Three lower bounds compared for a quadratic-plus-quartic potential in two dimensions

(a) A particle in two dimensions has H = −∇² + V with V = 4r⁴ − r²/2 (ħ²/2m = 1). E₀ is its lowest energy with angular momentum ℓ = 1. Bound E₀ by a solvable potential, by a factorization and by Temple's inequality.
(b) As in (a), with ℓ = 3.

Bounds are rounded outwards (lower ones down, upper ones up), and energy variances are rounded up. Gaps, percentages and ratios of misses come from the rounded numbers as printed.

(a) Writing ψ = re^(iθ)f(r) makes f a radial function in 4 dimensions, with ∇²f = f″ + 3f′/r and weight r³.

The harmonic potential V₀ = 25r²/4 has levels eₙ = (5/2)(4n + 4). Since
  V − V₀ + 23/8 = 4r⁴ − 27r²/4 + 23/8 = 4(r² − 27/32)² + 7/256 ≥ 0
min–max gives E₀ ≥ 10 − 23/8 = 57/8.

For real W(r), integrating ‖f′ + Wf‖² by parts gives H = A†A + U, with A = d/dr + W and U = V + div W − W², where div W = W′ + 3W/r (it is enough to treat f that vanish near r = 0). As A†A ≥ 0, E₀ ≥ inf U, and a number lies under U if the difference can be written with no negative term. With W = kr² + br + a, U = (4 − k²)r⁴ − 2bkr³ − (2ak + b² + 1/2)r² + (5k − 2ab)r + 4b − a² + 3a/r, and inf U is largest near a = 0.286, b = 0.965 and k = 1.50. For W = 37r²/25 + 24r/25 + 3/10,
  div W = 37r/5 + 96/25 + 9/(10r) and W² = 1369r⁴/625 + 1776r³/625 + 1131r²/625 + 72r/125 + 9/100
  U = 1131r⁴/625 − 1776r³/625 − 2887r²/1250 + 853r/125 + 15/4 + 9/(10r)
  r(U − 203/25) = 1131r⁵/625 − 1776r⁴/625 − 2887r³/1250 + 853r²/125 − 437r/100 + 9/10 = (r − 1)²[(r − 1/2)²(1131r/625 + 69929/55625) + (73984/55625)(r − 361/544)²] + 3r³/500 + 4r²/625 ≥ 0
so E₀ ≥ 203/25 = 8.12.

Let E₁ be the next level in this sector. The harmonic potential V₀ = 9r² has levels eₙ = 3(4n + 4). Since
  V − V₀ + 17/3 = 4r⁴ − 19r²/2 + 17/3 = 4(r² − 19/16)² + 5/192 ≥ 0
min–max gives E₁ ≥ 24 − 17/3 = 55/3. If E₁ ≥ ρ, then (H − E₀)(H − ρ) ≥ 0, so a state of mean energy η < ρ and variance σ² gives Temple's bounds η − σ²/(ρ − η) ≤ E₀ ≤ η.

For f = (1 + 4r²/3)φ with φ = e^(−2r²), (H − 8)f = (16r⁶/3 − 18r⁴ + 31r²/2 − 8/3)φ. Averaging over the normalized φ², ⟨rⁿ⁺²⟩/⟨rⁿ⟩ = (n + 4)/8, so ⟨r²⟩ = 1/2, ⟨r⁴⟩ = 3/8, ⟨r⁶⟩ = 3/8, ⟨r⁸⟩ = 15/32, ⟨r¹⁰⟩ = 45/64 and ⟨r¹²⟩ = 315/256. Then
  ‖f‖² = ⟨16r⁴/9 + 8r²/3 + 1⟩ = 2/3 + 4/3 + 1 = 3
  (f, (H − 8)f) = ⟨64r⁸/9 − 56r⁶/3 + 8r⁴/3 + 215r²/18 − 8/3⟩ = 10/3 − 7 + 1 + 215/36 − 8/3 = 23/36
  ‖(H − 8)f‖² = ⟨256r¹²/9 − 192r¹⁰ + 1468r⁸/3 − 5278r⁶/9 + 1345r⁴/4 − 248r²/3 + 64/9⟩ = 35 − 135 + 1835/8 − 2639/12 + 4035/32 − 124/3 + 64/9 = 383/288
so η = 8 + (23/36)/3 = 887/108 and σ² = (383/288)/3 − (23/108)² < 0.398. Thus E₀ ≥ 887/108 − 0.398/(55/3 − 887/108) > 8.173.

So 8.173 ≤ E₀ ≤ 8.213, a gap of 0.49% of the height above the bottom of the well (8.22). Numerically (uncertified) E₀ ≈ 8.2040. On the same scale the lower bounds 7.125, 8.120 and 8.173 miss it by 13%, 1.0% and 0.38%, and the upper by 0.11%. Here Temple's inequality comes 0.084/0.031 ≈ 2.7 times closer than the factorization.

(b) Writing ψ = r³e^(3iθ)f(r) makes f a radial function in 8 dimensions, with ∇²f = f″ + 7f′/r and weight r⁷.

The harmonic potential V₀ = 9r² has levels eₙ = 3(4n + 8). Since
  V − V₀ + 361/64 = 4r⁴ − 19r²/2 + 361/64 = 4(r² − 19/16)² ≥ 0
min–max gives E₀ ≥ 24 − 361/64 = 1175/64.

For real W(r), integrating ‖f′ + Wf‖² by parts gives H = A†A + U, with A = d/dr + W and U = V + div W − W², where div W = W′ + 7W/r (it is enough to treat f that vanish near r = 0). With W = br² + a, U = (4 − b²)r⁴ − (2ab + 1/2)r² + 9br − a² + 7a/r, and inf U is largest near a = 1.17 and b = 1.96. For W = 49r²/25 + 6/5,
  div W = 441r/25 + 42/(5r) and W² = 2401r⁴/625 + 588r²/125 + 36/25
  U = 99r⁴/625 − 1301r²/250 + 441r/25 − 36/25 + 42/(5r)
  r(U − 39/2) = 99r⁵/625 − 1301r³/250 + 441r²/25 − 1047r/50 + 42/5 = (r − 5/2)²[(r − 1)²(99r/625 + 551/2500) + (2209/2500)(r − 53/47)²] + 3r⁴/625 + 43r³/2500 ≥ 0
so E₀ ≥ 39/2 = 19.5.

The harmonic potential V₀ = 16r² has levels eₙ = 4(4n + 8). Since
  V − V₀ + 137/8 = 4r⁴ − 33r²/2 + 137/8 = 4(r² − 33/16)² + 7/64 ≥ 0
min–max gives E₁ ≥ 48 − 137/8 = 247/8.

For f = φ = e^(−7r²/4), (H − 28)f = (4r⁴ − 51r²/4)φ. Averaging over the normalized φ², ⟨rⁿ⁺²⟩/⟨rⁿ⟩ = (n + 8)/7, so ⟨r²⟩ = 8/7, ⟨r⁴⟩ = 80/49, ⟨r⁶⟩ = 960/343 and ⟨r⁸⟩ = 1920/343. Then
  (f, (H − 28)f) = ⟨4r⁴ − 51r²/4⟩ = 320/49 − 102/7 = −394/49
  ‖(H − 28)f‖² = ⟨16r⁸ − 102r⁶ + 2601r⁴/16⟩ = 30720/343 − 97920/343 + 13005/49 = 3405/49
so η = 28 − 394/49 = 978/49 and σ² = 3405/49 − (394/49)² < 4.84. Thus E₀ ≥ 978/49 − 4.84/(247/8 − 978/49) > 19.51.

So 19.51 ≤ E₀ ≤ 19.96, a gap of 2.3% of the height above the bottom of the well (19.8). Numerically (uncertified) E₀ ≈ 19.789. On the same scale the lower bounds 18.35, 19.50 and 19.51 miss it by 7.3%, 1.5% and 1.4%, and the upper by 0.86%.